The transverse-field Ising model on a gyroelongated triangular cupola, at Γ = 0.5

With Pauli matrices on 15 sites, H = C − Γ Σ Xᵢ and C = Σ J ZᵢZⱼ over 33 bonds:
J = 2 on 1–6, 2–3, 4–5
J = 1 on 1–2, 3–4, 5–6
J = −1 on the path 6–7–…–12, 1–7, 1–8, 1–13, 2–8, 2–9, 2–13, 3–9, 3–10, 3–14, 4–10, 4–11, 4–14, 5–11, 5–12, 5–15, 6–12, 6–15, 7–12, 13–14, 13–15, 14–15
Bound the lowest energy E₀.

Bounds are rounded outwards (lower ones down, upper ones up), and the values g(b) are rounded down before they are summed. Errors come from the printed bounds.

C is least, −18, in 40 configurations, such as all up, which frustrates 1–2, 1–6, 2–3, 3–4, 4–5, 5–6. So −18 − 15×0.5 = −25.5 ≤ E₀ ≤ −18. Give each site half of its bonds' energy, of size at most ½Σ|J|. Xᵢ anticommutes with that, so E₀ ≥ −9×√(0.5² + 2²) − 6×√(0.5² + 3²) ≥ −36.803. That ignores frustration. Sharing out only 0.1C, and bounding the rest by C's minimum, E₀ ≥ −0.9×18 − 9×√(0.5² + 0.2²) − 6×√(0.5² + 0.3²) ≥ −24.546.

No off-diagonal element is positive, so E₀ ≥ min Hψ/ψ over configurations, for any ψ > 0 (Barta). Take ψ = r^(C/2) with r = 0.663. If flipping site i raises C by 2bᵢ, then Hψ/ψ = Σ g(bᵢ) with g(b) = −b/2 − 0.5×0.663ᵇ, which is at least −3.043 at b = 6, −2.097 at 4, −1.22 at 2, −0.5 at 0, −0.138 at −2, −0.588 at −4, −2.887 at −6. The worst configuration at each value of C:
C | configurations | down spins of the worst | Hψ/ψ
−18 | 40 | {} | 9g(4) + 6g(0) ≥ −21.873
−14 | 720 | {1,2} | 7g(4) + 2g(2) + 4g(0) + 2g(−2) ≥ −19.395
−10 | 2784 | {2,3} | 4g(4) + 6g(2) + 3g(0) + 2g(−4) ≥ −18.384
−6 | 5632 | {1,2,3,5} | 2g(6) + 6g(2) + 4g(0) + g(−2) + g(−4) + g(−6) ≥ −19.019
−2 | 7536 | {1,2,3,4} | 4g(4) + 2g(2) + 5g(0) + 2g(−2) + 2g(−6) ≥ −19.378
2 | 7200 | {2,3,4,5} | g(4) + 6g(2) + 4g(0) + 2g(−4) + 2g(−6) ≥ −18.367
6 | 5088 | {1…5} | g(6) + 3g(2) + 6g(0) + g(−2) + g(−4) + 3g(−6) ≥ −19.09
10 | 2688 | {1…5,7} | g(4) + g(2) + 7g(0) + 2g(−2) + g(−4) + 3g(−6) ≥ −16.342
14 | 936 | {1…8} | 2g(2) + 5g(0) + 3g(−2) + 2g(−4) + 3g(−6) ≥ −15.191
18 | 144 | {1…6} | 9g(0) + 6g(−6) ≥ −21.822
So Barta's bound is E₀ ≥ −21.873.

The eigenvector certifies −20.35472 ≤ E₀ ≤ −20.35471. It has mean X ≈ 0.39, and weight ≈ 0.90 on the 40 minima of C. Optimized Barta and Rayleigh bounds, with sizes counted after symmetry, and errors from that upper end relative to the 2.35471 that it gains below −18:
  log ψ ∝ C (1 parameter): −21.869 (64%) and −19.709 (27%)
  a weight per bond (7 parameters, 0.2 s): −20.863 (22%) and −20.054 (13%)
  + ZᵢZⱼ at distance 2 (16 parameters, 0.2 s): −20.559 (8.7%) and −20.310 (1.9%)
  + all ZᵢZⱼ (22 parameters, 0.1 s): −20.534 (7.6%) and −20.324 (1.3%)
  + any function of each bᵢ (32 parameters, 0.8 s): −20.380 (1.1%) and −20.343 (0.50%)
Minimizing ⟨H⟩ subject only to ⟨O†O⟩ ≥ 0 needs no enumeration. It gives −23.336 (127%; 70 moments) with O spanned by 1 and single Paulis, −21.174 (35%; 218 moments) with bond ZZ too and −20.388 (1.4%; 1913 moments, 6 s) with all bond strings.

The two simple lower bounds at other fields, each retuned, with wC shared out among the sites and the rest bounded by C's minimum:
Γ | w | anticommutation ≥ | r | Barta ≥ | E₀ ≤
0.25 | 0.05 | −21.28 | 0.591 | −19.78 | −19.04
1 | 0.25 | −31.07 | 0.743 | −26.75 | −23.80
3 | 0.7 | −57.17 | 0.8674 | −51.29 | −48.24
10 | 1 | −154.43 | 0.9528 | −152.20 | −151.02